Bounds from closed walks for the Hubbard model on a two-dimensional net with 8-rings and three sites per cell at n = 1

Spin-½ electrons move on an infinite two-dimensional lattice with sites A, B and C in each cell. Each cell's bonds, with the far end's cell offset in brackets, are of two types:
  α: A–C, A–C(1,0)
  β: B–C, B–A(0,1)
Coordination numbers are 3 for A and C, and 2 for B.

  H = −Σ_bonds t T_ij + Σ_sites U d_i,

with T_ij = Σ_σ (c†_iσ c_jσ + h.c.), n_i = n_i↑ + n_i↓ and d_i = n_i↑ n_i↓. Here t = 1 and U = 1. There is n = 1 electron per site, and e is the ground-state energy per site. What do closed walks prove about e and ⟨d⟩?

Bounds are rounded outwards (lower ones down, upper ones up). Gaps come from the printed bounds, as does the percentage after “at least”, which is rounded down.

The Langer–Mattis bound. The lattice is bipartite, so averaging over particle–hole conjugation makes every ⟨n_iσ⟩ = ½. Then b_iσ = (2n_i,−σ − 1)c_iσ has {b, b†} = 1 and ⟨{c, b†}⟩ = 0, so c and b obey Pauli's principle as two orbitals would. Since d = (c†b + b†c)/4 + n_σ/2, H is quadratic in them apart from U/4 per site, and a level ε of the hopping matrix gives the block [[ε, 0.125], [0.125, 0]] for each spin. Filling the negative levels gives
  e ≥ 0.25 − avg √(ε² + 0.0625),
where avg is the mean over that matrix's spectrum. The Fermi sea in a staggered magnetic field ±Δ has ⟨d_i⟩ = ¼ − m_i², m_i being its staggered shift of ⟨n_i↑⟩. With |U|m² ≥ 2Δm − Δ²/|U|,
  e ≤ 0.25 + Δ² − avg √(ε² + Δ²).

At wave vector k the levels solve ε³ − (4 + 2 cos k₁)ε + 2 cos k₂ + 2 cos(k₁ + k₂) = 0. Let w count the walks of j steps to each site. Then Σw², averaged over the start, is M_2j = avg ε^2j.
  From A (and likewise C), by j:
    1: 1 on B(0,−1), C, C(1,0). Σw² = 3.
    2: 3 on A; 1 on A(−1,0), C(0,−1), B, A(1,0), B(1,0). Σw² = 14.
    3: 5 on C, C(1,0); 4 on B(0,−1); 1 on A(−1,−1), B(−1,−1), C(−1,0), A(0,−1), A(0,1), B(1,−1), A(1,1), C(2,0). Σw² = 74.
    4: 14 on A; 7 on A(−1,0), A(1,0); 6 on C(0,−1), B, B(1,0); 2 on C(−1,−1), C(1,−1), C(1,1); 1 on A(−2,0), B(−1,−2), B(−1,0), B(0,−2), C(0,1), A(2,0), B(2,0), C(2,1). Σw² = 422.
    5: 27 on C, C(1,0); 20 on B(0,−1); 9 on 8 sites; 2 on 5 sites; 1 on 8 sites. Σw² = 2534.
    6: 74 on A; 45 on A(−1,0), A(1,0); 38 on C(0,−1); 36 on B, B(1,0); 20 on 3 sites; 12 on C(0,1), C(2,1); 11 on 4 sites; 10 on B(−1,−2), B(0,−2); 3 on C(−2,−1), C(2,−1); 2 on 6 sites; 1 on 8 sites. Σw² = 15784.
  From B, by j:
    1: 1 on C, A(0,1). Σw² = 2.
    2: 2 on B; 1 on A(−1,0), A, C(0,1), C(1,1). Σw² = 8.
    3: 4 on C, A(0,1); 1 on B(−1,−1), C(−1,0), A(−1,1), B(0,−1), B(0,1), C(1,0), A(1,1), B(1,1). Σw² = 40.
    4: 8 on B; 6 on A(−1,0), A, C(0,1), C(1,1); 2 on B(−1,0), B(1,0); 1 on A(−2,0), C(−1,−1), C(−1,1), C(0,−1), A(0,2), A(1,0), A(1,2), C(2,1). Σw² = 224.
    5: 20 on C, A(0,1); 9 on 4 sites; 7 on 4 sites; 2 on A(−1,−1), C(1,2); 1 on 12 sites. Σw² = 1340.
    6: 40 on B; 36 on 4 sites; 18 on B(−1,0), B(1,0); 11 on 4 sites; 10 on 4 sites; 2 on 8 sites; 1 on 8 sites. Σw² = 8356.
So M_2 = (2 × 3 + 2)/3 = 8/3, M_4 = (2 × 14 + 8)/3 = 12, M_6 = (2 × 74 + 40)/3 = 188/3, M_8 = (2 × 422 + 224)/3 = 356, M_10 = 2136 and M_12 = 13308.

In x = ε², the square root has negative even derivatives and positive odd ones. So Gauss's quadrature overestimates its mean, and Radau's, with an extra node at x = 0, underestimates it.
  One Gauss node, at M_2: e ≥ 0.25 − √(8/3 + 0.0625) ≥ −1.4021.
  One Radau node, at M_4/M_2 = 4.5 with weight M_2²/M_4 = 16/27, and Δ = 0.24: 0.25 + 0.0576 − (11/27) × 0.24 − (16/27)√(4.5 + 0.0576) gives e ≤ −1.0552.
More nodes are zeros of the orthogonal polynomials P_(j+1) = εP_j − a_j P_(j−1), with a_j = 8/3, 11/6, 39/22, 324/143, 3377/2106, 99697/49734. Each sum is of weight × square root, and its bound is certified from unrounded values.
  Gauss, to M_6: 11x² − 69x + 52 = 0 at 0.87594 and 5.39678; 0.60390 × 0.96873 + 0.39610 × 2.33651 ≈ 1.51051, so e ≥ −1.2606.
  Radau, to M_8, Δ = 0.17: 13x² − 111x + 194 = 0 at 2.45175 and 6.08672; 0.27835 × 0.17000 + 0.47478 × 1.57501 + 0.24687 × 2.47298 ≈ 1.40561, so e ≤ −1.1267.
  Gauss, to M_10: 162x³ − 1643x² + 4047x − 1228 = 0 at 0.35199, 3.33761 and 6.45238; 0.40788 × 0.64381 + 0.41656 × 1.84394 + 0.17556 × 2.55243 ≈ 1.47881, so e ≥ −1.2289.
  Radau, to M_12, Δ = 0.15: 307x³ − 3729x² + 12924x − 11511 = 0 at 1.37331, 4.07775 and 6.69552; 0.22208 × 0.15000 + 0.31338 × 1.18144 + 0.33389 × 2.02491 + 0.13065 × 2.59191 ≈ 1.41828, so e ≤ −1.1457.
Walks of 16 steps give −1.2193 ≤ e ≤ −1.1558, and of 24 steps give −1.2146 ≤ e ≤ −1.1640, and of 32 steps give −1.2131 ≤ e ≤ −1.1664, in <0.1 s. By Radau's rule the lower formula is at most −1.2119.

Anderson's bound instead spreads one cell of H − μN over equivalent terms of an operator h on the sites A01 B10 A11 B11 C11 C21, numbered from 1, and takes its lowest level over all particle numbers. Sites are named by position, so B10 is site B of cell (1,0). The best weights, at μ = 0.5, round to
  h = −0.99(T_15 + T_36)/2 − 1.01 T_35 − 2(T_23 + T_45)/2 − 0.06(d_1 + d_6)/2 + 2.06(d_3 + d_5)/2 + (d_2 + d_4)/2 + 0.03(n_1 + n_6)/2 − 1.03(n_3 + n_5)/2 − 0.5(n_2 + n_4)/2.
With 0, 1, 2, … electrons the lowest levels are about 0.00, −2.16, −4.07, −4.94, −5.697, −5.697, −5.700, −5.697, −5.697, −4.94, −4.07, −2.16, 0.00. The proved minimum gives e ≥ [−5.6999 + 0.5 × 3]/3 ≥ −1.4000. A separate certificate, not shown, has less rounded coefficients, and its own minimum over all particle numbers gives −1.3999.
Below, U varies, and the best bounds' gap is relative to |upper bound|.
U | Langer–Mattis | cluster | upper bound | gap
0.25 | −1.3648 | −1.5716 | −1.3501 | 1.1%
0.5 | −1.3101 | −1.5123 | −1.2887 | 1.7%
1 | −1.2131 | −1.3999 | −1.1664 | 4.0%
2 | −1.0533 | −1.1996 | −0.9329 | 13%
4 | −0.8201 | −0.8879 | −0.5982 | 37%
The cluster is better in no row. At large U the two formulas tend to −(16/3)/|U| and −(8/3)/|U|.

At U = 1, a Hartree–Fock state in a doubled cell (local spins up to 0.04, hardly any net spin) improves the upper bound to −1.1699, so at least 7% of the gap between the two 32-step bounds lies on the upper side. Thus −1.2131 ≤ e ≤ −1.1699. The lower bound comes from walks of 32 steps, by a separate certificate that is not shown. Since e is concave in U with slope ⟨d⟩, the chord to U = 4 gives ⟨d⟩ ≥ (−0.8201 + 1.1699)/3 ≥ 0.116, and that to U = 0 gives ⟨d⟩ ≤ (−1.1699 + 1.4246)/1 ≤ 0.255, no better than the obvious ¼. The bound −1.4246 at U = 0 is from the same Gauss rule. Uncertified, the 32-step lower bound's slope is 0.180, and the best trial state has 0.248.